Ground state of 5 logarithmic charges on the real line beside 1 fixed charge

5 classical unit charges move on the real line, with the pair energy −ln|x − x′|. Each also has the energy U(x) = x²/2 − (3/2)x − 3 ln|x|, from a displaced harmonic trap and a charge 3 fixed at 0. Find the lowest energy E₀, and how many charges lie on each side of 0.

Bounds, including the cost of any other n, are rounded outwards (lower ones down, upper ones up). Gaps come from the printed bounds.

With the order fixed, and the number n of charges left of 0, every term is convex, so the energy lies above its tangent plane and a stationary point is that sector's minimum. Following Stieltjes, let y = Π(x − x_i). The force on x_i from the other mobile charges is y″/(2y′), and must equal U′ = x − 3/2 − 3/x. So xy″ + (−2x² + 3x + 6)y′ vanishes at all 5 zeros of y, and is a multiple of y. The leading power fixes the factor as −10x + λ, with λ still free.

Moving −10xy to the left leaves a tridiagonal eigenvalue problem for λ:
1 ↦ 10x
x ↦ 8x² + 3x + 6
x² ↦ 6x³ + 6x² + 14x
x³ ↦ 4x⁴ + 9x³ + 24x²
x⁴ ↦ 2x⁵ + 12x⁴ + 36x³
x⁵ ↦ 15x⁵ + 50x⁴
The leading minors of λ minus this matrix, by the three-term recursion, are
λ
λ² − 3λ − 60
λ³ − 9λ² − 154λ + 360
λ⁴ − 18λ³ − 217λ² + 2178λ + 5400
λ⁵ − 30λ⁴ − 145λ³ + 6078λ² + 1440λ − 116640
λ⁶ − 45λ⁵ + 205λ⁴ + 10053λ³ − 68030λ² − 356040λ + 1209600

The last has 6 real roots. Each gives a y with a different n, as isolating its zeros in interval arithmetic shows, so every sector is covered. Σx and E use the unrounded zeros.
λ | Σx | zeros | n | E, at least
−13.088 | 14.044 | 1.23, 1.989, 2.753, 3.567, 4.505 | 0 | −15.6662
−5.368 | 10.184 | −1.483, 1.594, 2.452, 3.321, 4.301 | 1 | −16.047975
2.61 | 6.195 | −1.885, −1.027, 2.036, 3.013, 4.057 | 2 | −13.2197
11.057 | 1.971 | −2.194, −1.396, −0.754, 2.573, 3.742 | 3 | −7.1998
20.08 | −2.54 | −2.46, −1.696, −1.086, −0.576, 3.279 | 4 | 2.1612
29.709 | −7.355 | −2.701, −1.959, −1.367, −0.871, −0.456 | 5 | 15.1527
Each sector attains its E, so −16.047975 ≤ E₀ ≤ −16.047974, with n = 1. Any other n costs at least 0.38 more. For n = 1, y ≈ x⁵ − 10.18x⁴ + 31.72x³ − 14.86x² − 74.05x + 82.76.

Cluster bounds, for comparison. Averaging over all subsets of m charges, E is 20/(m(m − 1)) times the mean energy of a subset in the weaker field tU, with t = (m − 1)/4. The same equation gives a subset's minimum. The last column is the gap per pair, relative to the unit coupling.
m | t | best positions | minimum | factor | lower bound | gap
2 | 1/4 | 1.63, 3.967 | −2.04844 | 10 | −20.485 | 44%
3 | 1/2 | 1.416, 2.751, 4.248 | −5.34936 | 10/3 | −17.832 | 18%
4 | 3/4 | −1.477, 1.804, 2.922, 4.135 | −10.01177 | 5/3 | −16.687 | 6.4%